Certified correlations of the spin-(3/2, 1) Heisenberg asymmetric sawtooth chain

Each cell n ∈ ℤ has spins aₙ and bₙ of lengths 3/2 and 1 (ħ = 1), and

H = Σₙ [aₙ·bₙ + 0.75 bₙ·aₙ₊₁ + 0.5 aₙ·aₙ₊₁].

Bound the mean of O = aₙ·aₙ₊₁, averaged over n, in every ground state, and then other correlations.

Bounds are rounded outwards (lower ones down, upper ones up). Widths come from the printed bounds.

The spectrum of O runs from −3.75 to 2.25. A matrix-product state of bond dimension χ = 48 has energy at most U = −2.8481 per cell. A ground state of H is a trial state for H + tΣₙO, so if that operator's energy is at least L(t), then t⟨O⟩ ≥ L(t) − U.

For t = 0.25, that operator is the sum of the translates of

K = 0.45 a₁·b₁ + 0.55 a₂·b₂ + 0.45 b₁·a₂ + 0.3 b₂·a₃ + 0.4 a₁·a₂ + 0.35 a₂·a₃.

The lowest sectors of K begin at −3.254 for total spin ½, −3.266 for 3/2 and −3.211 for 5/2. So ⟨O⟩ ≥ (−3.266 + 2.8481)/0.25 ≥ −1.672.

For t = −0.25, take

K = a₁·b₁ + 0.75 b₁·a₂ + 0.25 a₁·a₂.

For total spin 2, with a₁ + b₁ of length ½, 3/2 or 5/2, the matrix is [[−41/16, √10/4, 0], [√10/4, −103/80, 3√14/20], [0, 3√14/20, 3/80]]. The lowest sectors of K begin at −2.4375 for total spin 0, −2.864 for 1 and −2.961 for 2. So ⟨O⟩ ≤ (−2.961 + 2.8481)/(−0.25) ≤ 0.452.

Averaged over translations, any state's density matrix on the consecutive sites b₁, a₂, b₂, a₃, b₃, a₄ (written b₁…a₄) has equal marginals on its first and last four spins. Minimizing the energy over all such matrices, at round values of t picked with hindsight from the optimization below, gives:

t | L(t) | ⟨O⟩
−0.5 | −3.430 | ≤ 1.164
−0.2 | −2.8518 | ≤ 0.019
−0.1 | −2.8509 | ≤ 0.028
0.1 | −2.9932 | ≥ −1.451
0.2 | −3.1276 | ≥ −1.398
0.5 | −3.742 | ≥ −1.788

With t optimized for each side, and shown rounded, the interval closes as follows. Each row rests on separate certificates, which are not printed. Widths are fractions of the operator's spectral range.

best cluster tried of each length, by L(0) | L(0) | best t (lower, upper) | ⟨O⟩ | width | time
a₁b₁a₂ | −3.12501 | 1.0656, −0.2181 | −3.010 to 0.195 | 53% | 0.06 s
b₁…a₃ | −3.089 | 0.2796, −0.2181 | −2.692 to 0.195 | 48% | 0.1 s
a₁…a₃ | −2.932 | 0.18738, −0.182 | −1.486 to −0.010 | 25% | 0.3 s
b₁…a₄ | −2.908 | 0.1506, −0.1637 | −1.364 to −0.087 | 21% | 0.6 s

Without any U, b₁…a₄ allows −3.001 to 2.25; with U = −1.921 (χ = 1), −2.939 to 2.25; with U = −2.676 (χ = 2), −2.094 to 0.871; with U = −2.794 (χ = 4), −1.667 to 0.227; with U = −2.837 (χ = 8), −1.435 to −0.020.

The same method bounds other means. The last two columns, from the density matrix that gives L(0) and from the trial state, are uncertified.

operator | spectral range | proved on b₁…a₄ | width | at L(0) | trial state
aₙ·bₙ | 4 | −2.428 to −1.353 | 27% | −1.910 | −1.651
bₙ·aₙ₊₁ | 4 | −1.472 to 0.192 | 42% | −0.841 | −1.187
aₙ·aₙ₊₁ | 6 | −1.364 to −0.087 | 21% | −0.733 | −0.613
(aₙ·bₙ)² | 5.25 | 2.319 to 5.998 | 70% | 4.209 | 3.325
(bₙ·aₙ₊₁)² | 5.25 | 1.805 to 3.052 | 24% | 2.326 | 2.422
bₙ·bₙ₊₁ | 3 | −0.285 to 0.767 | 35% | 0.273 | 0.452
aₙ·bₙ₊₁ | 4 | −0.614 to 1.088 | 43% | 0.286 | 0.072
bₙ·aₙ₊₂ | 4 | −1.017 to 1.213 | 56% | 0.173 | −0.136
aₙ·aₙ₊₂ | 6 | −2.142 to 1.796 | 66% | −0.148 | 0.465

The signs of ⟨bₙ·aₙ₊₁⟩, ⟨bₙ·bₙ₊₁⟩, ⟨aₙ·bₙ₊₁⟩, ⟨bₙ·aₙ₊₂⟩ and ⟨aₙ·aₙ₊₂⟩ stay open.